Ground-state bootstrap of an anharmonic well in a magnetic field

A spinless particle of unit mass and charge moves in ℝ², with ħ = 1, in a uniform field B = 2 across the plane. H = ½(p − A)² + V, with A = ½B(−y, x) and
  V = 0.5x² + 0.5x⁴ + 2y² + 0.1y⁴ + 0.5y³.
Bound the ground energy E₀ on both sides.

Bounds, including those on V and trial energies, are rounded outwards (lower ones down, upper ones up). Widths, growth factors and percentages come from the printed numbers, and keep two significant digits.

Expanded,
  H = 0.5p_x² + 0.5p_y² − xp_y + yp_x + 0.5x⁴ + 0.1y⁴ + 0.5y³ + x² + 2.5y².
Means are averaged over the symmetry x → −x with complex conjugation. The equations of motion are
  i[H, x] = p_x + y
  i[H, y] = p_y − x
  i[H, p_x] = p_y − 2x³ − 2x
  i[H, p_y] = −p_x − 0.4y³ − 1.5y² − 5y
and stationarity gives
  O = x: ⟨p_x⟩ + ⟨y⟩ = 0
  O = p_y: −⟨p_x⟩ − 0.4⟨y³⟩ − 1.5⟨y²⟩ − 5⟨y⟩ = 0
  O = xy: ⟨xp_y⟩ + ⟨yp_x⟩ − ⟨x²⟩ + ⟨y²⟩ = 0
  O = xp_x: ⟨p_x²⟩ + ⟨xp_y⟩ + ⟨yp_x⟩ − 2⟨x⁴⟩ − 2⟨x²⟩ = 0
  O = yp_y: ⟨p_y²⟩ − ⟨xp_y⟩ − ⟨yp_x⟩ − 0.4⟨y⁴⟩ − 1.5⟨y³⟩ − 5⟨y²⟩ = 0
No operator lowers the ground energy, so ⟨O†[H, O]⟩ ≥ 0:
  O = x − iy: −⟨xp_y⟩ + ⟨yp_x⟩ + ⟨x²⟩ + ⟨y²⟩ + 1 ≥ 0
  O = p_x + ip_y: −⟨p_x²⟩ − ⟨p_y²⟩ + 2⟨x³p_y⟩ − 0.4⟨y³p_x⟩ − 1.5⟨y²p_x⟩ + 2⟨xp_y⟩ − 5⟨yp_x⟩ + 3⟨x²⟩ + 0.6⟨y²⟩ + 1.5⟨y⟩ + 3.5 ≥ 0
  O = p_x − ip_y: ⟨p_x²⟩ + ⟨p_y²⟩ − 2⟨x³p_y⟩ + 0.4⟨y³p_x⟩ + 1.5⟨y²p_x⟩ − 2⟨xp_y⟩ + 5⟨yp_x⟩ + 3⟨x²⟩ + 0.6⟨y²⟩ + 1.5⟨y⟩ + 3.5 ≥ 0
  O = p_x − ix: −⟨p_x²⟩ + ⟨xp_y⟩ − ⟨yp_x⟩ − 2⟨x⁴⟩ + ⟨x²⟩ + 1.5 ≥ 0
  O = p_y − iy: −⟨p_y²⟩ + ⟨xp_y⟩ − ⟨yp_x⟩ − 0.4⟨y⁴⟩ − 1.5⟨y³⟩ − 4.4⟨y²⟩ + 1.5⟨y⟩ + 3 ≥ 0

The lowest Landau level and V ≥ −0.001, which a sum of squares proves, give E₀ ≥ 0.999. With mixed moments, H equals 1.85 + v†Gv, where the positive pivots of G's Gaussian elimination show that it is a sum of squares:
  v = (ip_y, p_x, y², x², y, ix, 1), G = [0.5, 0.262, 0.102, 0, 1.11, −0.5, 0.0442; 0.262, 0.5, 0, 0, 0.5, −0.81, 0; 0.102, 0, 0.1, 0, 0.25, −0.021, −0.0027; 0, 0, 0, 0.5, 0, 0, −0.165; 1.11, 0.5, 0.25, 0, 2.5054, −0.988, 0.102; −0.5, −0.81, −0.021, 0, −0.988, 1.33, −0.0092; 0.0442, 0, −0.0027, −0.165, 0.102, −0.0092, 0.07], pivots ≈ 0.50, 0.36, 0.071, 0.50, 0.021, 0.0020, 0.0069
So E₀ ≥ 1.85.

By themselves, squares O†O with O above weight 2 add nothing, since their leading terms can't cancel. They count in the rows that impose both ⟨O†O⟩ ≥ 0 and ⟨O†[H, O]⟩ ≥ 0. The weights are 1 for x and y and 2 for each momentum. The table has the least and greatest ⟨H⟩ that the constraints allow, for all O up to a weight, from exactly checked semidefinite duals. The width between them is relative to E₀ − min V ≈ 1.95.

constraints | free moments | lower | upper | width | seconds
squares only | 16 | 1.862 | none | — | 0.01
both, weight 2 | 13 | 1.862 | 2.12 | 0.13 | 0.03
both, weight 3 | 27 | 1.95316 | 1.9592 | 0.0031 | 0.07
both, weight 4 | 43 | 1.95361150 | 1.953630 | 9.5×10⁻⁶ | 0.3
both, weight 5 | 70 | 1.95361236 | 1.95361237 | 5.1×10⁻⁹ | 2

A trial state with 46 oscillator states a mode gives E₀ ≤ 1.95361237. With constraints left out at weight 3, each bound's distance from the opposite end of the best interval, [1.95361236, 1.95361237], grows by the factor in brackets:

restriction | lower | upper
momenta appear in no product | 1.9502 (×7.5) | 2.12 (×30)
no O above weight 2 mixes variables | 1.95280 (×1.8) | 1.9602 (×1.2)
⟨O†[H, O]⟩ ≥ 0 only to weight 2, stationarity kept | 1.862 (×200) | 2.12 (×30)
⟨O†O⟩ only to weight 2 | 1.907 (×100) | 2.11 (×28)

With ⟨H⟩ at most the trial state's energy, the constraints bound other means, beside uncertified values.

mean of | certified at weight 3 | an optimum with squares only
L = xp_y − yp_x | [0.0131, 0.0142] | 0.030
x² + y² | [0.5002, 0.5015] | 0.55
y | [−0.07852, −0.07844] | −0.078
x² − y² | [0.0488, 0.0503] | 0.11
(x² + y²)² | [0.4912, 0.4956] | 0.31

The trial states (x + iy)ᵐ exp(−(x² + y²)/4v) have energies
  m = 0: 0.25/v + 3.5v + 1.8v² ≤ 1.986 at v = 0.24
  m = 1: 0.5/v − 1 + 7v + 5.4v² ≤ 3.070 at v = 0.23
At B = 0, weight 3 and a trial state put the ground energy in [1.69425, 1.69497], so the diamagnetic shift is in [0.258642, 0.259363]. Keeping the zero-field state adds B²⟨x² + y²⟩/8 ≈ 0.2828, which is 9.0% above the shift's upper bound. In other fields, at weight 3:

B | E₀ | ⟨xp_y − yp_x⟩
1 | [1.7620, 1.7703] | [0.0060, 0.0094]
3 | [2.2391, 2.2431] | [0.0168, 0.0220]
4 | [2.5907, 2.5934] | [0.0217, 0.0271]